Spin conditions in density-matrix bounds: HBBH, (6e, 8o)

The model geometry, chosen for the triplet, is linear, with these bond lengths in Å: B1–B2 1.52; B1–H1, B2–H2 1.19. H is the Coulomb Hamiltonian of 6 electrons in the 8 natural orbitals of a CASSCF/def2-SVP solution, averaged equally over ³B₁g and ¹Ag, with 3 inner orbitals (2 ag, 1 b₁u) kept full. This finite model is defined by its integrals in double precision, and its lower bounds say nothing about the continuum.

Orbitals (D2h labels; main atomic weights):
1 (ag): σ(B–H); H 1s 51%, B 2s 25%
2 (b₁u): σ(B–H); H 1s 45%, B 2p 34%
3 (b₂u), 4 (b₃u): π(B1–B2); B 2p 100%
5 (b₂g), 6 (b₃g): π*(B1–B2); B 2p 99%
7 (b₁u): σ*(B–H); H 1s 52%, B 2s 32%
8 (ag): σ*(B–H); H 1s 49%, B 2s 27%

The determinant Φ with occupations |22110000⟩ and unpaired spins up lies at −50.3773 hartree. E is H's lowest triplet eigenvalue, in millihartree (mEh) from there, and −E will be called the correlation energy. How much does each way of imposing the spin tighten the lower bound, and can the bounds order the triplet and the singlet of this H?

Energy bounds are rounded outwards (lower ones down, upper ones up). The gaps and percentages that follow come from the printed numbers.

⟨H⟩ is linear in the one- and two-electron density matrices (the moments), so its minimum under conditions that every state obeys is a lower bound, here certified in interval arithmetic. The minimizing moments are called the optimum. With annihilators a, occupations n = a†a and their total N, ⟨B†B⟩ ≥ 0 for any linear combination B of monomials aa (D), a†a† (Q) or a†a (G). For aaa (T1) or a†aa (T2), the three-electron terms cancel in ⟨B†B + BB†⟩ ≥ 0. T2′ is ⟨B†B + CC†⟩ ≥ 0, where C is of type a†aa and B adds single annihilators to it.

Full CI (192 ³B₁g functions) gives a state Ψ with the leading weights |22110000⟩ 0.957, |22001100⟩ 0.018, |11110011⟩ 0.0077, |20110020⟩ 0.0022, |02110020⟩ 0.0021, |02110002⟩ 0.0019 and occupations 1.979, 1.977, 0.981, 0.981, 0.022, 0.022, 0.020, 0.018. Ψ proves E ≤ −44.669 and is numerically exact, so a lower bound's gap to that is its own slack. The lowest singlet (¹Ag, led by |22200000⟩ 0.473, |22020000⟩ 0.473) is at most −18.874, the lowest quintet (⁵B₂g, led by |12110100⟩ 0.855, |21101100⟩ 0.124) is at most 373.2 and the lowest septet (⁷B₁u, led by |11111100⟩ 0.985, |01111101⟩ 0.0077) is at most 713.9.

With only ⟨X(N − 6)⟩ = 0, for X = 1 or a†a, every spin is admitted. ⟨X(S_z − 1)⟩ = 0 admits every S ≥ 1. ⟨S²⟩ = 2 on spin-averaged moments admits mixtures, such as 5/6 singlet and 1/6 septet (5/6×0 + 1/6×12 = 2). Those trial states give 5/6×(−18.874) + 1/6×713.9 ≈ 103.3, which is above E, so this mixture does no harm. One can also fix ⟨S²⟩ together with any S_z of the triplet. In the top component, S_z = 1, which is Ψ's and has 4 ↑ and 2 ↓ electrons, ⟨S₋S₊⟩ = 2 − 1×2 = 0, so ⟨XS₊⟩ = 0 as well.

Lower bounds on E, with gaps over the correlation energy:
imposed | moments | DQG | DQG+T1 | DQG+T1+T2′ | seconds | ⟨S²⟩ at DQG
no spin | 202 | −59.02 (32%) | −53.36 (19%) | −44.993 (0.73%) | 0.2/0.4/1.3 | 1.84
S², averaged | 202 | −57.25 (28%) | −52.04 (17%) | −44.989 (0.72%) | 0.2/0.5/1.8 | 2.00
S_z = 1 alone | 480 | −47.98 (7.4%) | −45.311 (1.4%) | −44.698 (0.065%) | 0.6/1.2/7.5 | 2.01
S², S_z = 0 | 480 | −55.90 (25%) | −50.94 (14%) | −44.934 (0.59%) | 0.6/1.2/6.9 | 2.00
S², S_z = 1, S₊ | 480 | −47.85 (7.1%) | −45.302 (1.4%) | −44.696 (0.060%) | 0.5/0.9/5.3 | 2.00

The top component closes 75% of the averaged DQG gap.

Even in the top component, the DQG optimum violates T1, for example on orbitals 3, 4 [π(B1–B2)] and 5, 6 [π*(B1–B2)]. Take B₁ = a₆↑a₅↑a₄↓ and B₂ = a₄↓a₄↑a₃↑ (braces are anticommutators).
rounded mean of | Ψ | DQG
{B₁†, B₁} = n₄↓n₅↑n₆↑ + (1−n₄↓)(1−n₅↑)(1−n₆↑) = 1 − n₄↓ − n₅↑ − n₆↑ + n₄↓n₅↑ + n₄↓n₆↑ + n₅↑n₆↑ | 0.9763 | 0.9803
{B₂†, B₂} = n₃↑n₄↑n₄↓ + (1−n₃↑)(1−n₄↑)(1−n₄↓) | 0.0192 | 0.0167
{B₁†, B₂} = [n₄↓ + (1−n₄↓)]a†₅↑a†₆↑a₄↑a₃↑ = a†₅↑a†₆↑a₄↑a₃↑ | 0.1339 | 0.1362
In the last column the cross term's size exceeds the Cauchy–Schwarz limit √(0.9803×0.0167) = 0.1279. For B = B₁ − 6B₂, ⟨B†B + BB†⟩ = 0.9803 + 36×0.0167 − 12×0.1362 = −0.0529, against 0.0607 in Ψ. Alone, this 2×2 block gives E ≥ −47.80, closing 1.6% of the gap.

There too, the DQG optimum violates T2, for example on orbitals 3, 4 [π(B1–B2)] and 5, 6 [π*(B1–B2)]. Take B₁ = a†₄↑a₆↑a₃↓ and B₂ = a†₅↑a₃↓a₃↑.
rounded mean of | Ψ | DQG
{B₁†, B₁} = n₃↓(1−n₄↑)n₆↑ + (1−n₃↓)n₄↑(1−n₆↑) = n₄↑ − n₃↓n₄↑ + n₃↓n₆↑ − n₄↑n₆↑ | 0.9766 | 0.9803
{B₂†, B₂} = n₃↑n₃↓(1−n₅↑) + (1−n₃↑)(1−n₃↓)n₅↑ | 0.0192 | 0.0165
{B₁†, B₂} = −[n₃↓ + (1−n₃↓)]a†₅↑a†₆↑a₄↑a₃↑ = −a†₅↑a†₆↑a₄↑a₃↑ | −0.1339 | −0.1362
In the last column the cross term's size exceeds the Cauchy–Schwarz limit √(0.9803×0.0165) = 0.1272. For B = B₁ + 6B₂, ⟨B†B + BB†⟩ = 0.9803 + 36×0.0165 − 12×0.1362 = −0.0601, against 0.0610 in Ψ. Alone, this 2×2 block gives E ≥ −47.81, closing 1.3% of the gap.

With averaged moments, the DQG optimum violates T1, for example on orbitals 1, 2 [σ(B–H)], 5 [π*(B1–B2)] and 7, 8 [σ*(B–H)]. Take B₁ = a₇↑a₅↑a₂↓ and B₂ = a₈↑a₅↑a₁↓.
rounded mean of | averaged Ψ | DQG
{B₁†, B₁} = n₂↓n₅↑n₇↑ + (1−n₂↓)(1−n₅↑)(1−n₇↑) = 1 − n₂↓ − n₅↑ − n₇↑ + n₂↓n₅↑ + n₂↓n₇↑ + n₅↑n₇↑ | 0.0056 | 0.0057
{B₂†, B₂} = n₁↓n₅↑n₈↑ + (1−n₁↓)(1−n₅↑)(1−n₈↑) | 0.0057 | 0.0040
{B₁†, B₂} = [n₅↑ + (1−n₅↑)]a†₂↓a†₇↑a₈↑a₁↓ = a†₂↓a†₇↑a₈↑a₁↓ | 0.0042 | 0.0054
In the last column the cross term's size exceeds the Cauchy–Schwarz limit √(0.0057×0.0040) = 0.0048. For B = B₁ − B₂, ⟨B†B + BB†⟩ = 0.0057 + 0.0040 − 2×0.0054 = −0.0011, against 0.0029 in the averaged Ψ.

The singlet is bounded with averaged moments and ⟨S²⟩ = 0. With the top component's bounds and the two trial energies, that encloses its height above the triplet.
conditions | singlet ≥ | at least | at most
DQG | −29.32 | −29.32 − (−44.669) = 15.349 | −18.874 − (−47.85) = 28.976
DQG+T1 | −26.28 | −26.28 − (−44.669) = 18.389 | −18.874 − (−45.302) = 26.428
DQG+T1+T2′ | −19.103 | −19.103 − (−44.669) = 25.566 | −18.874 − (−44.696) = 25.822
DQG proves that the triplet is the lower of the two in these orbitals, and the last rung pins the splitting to a width of 0.256, or 0.99% of the trial energies' difference.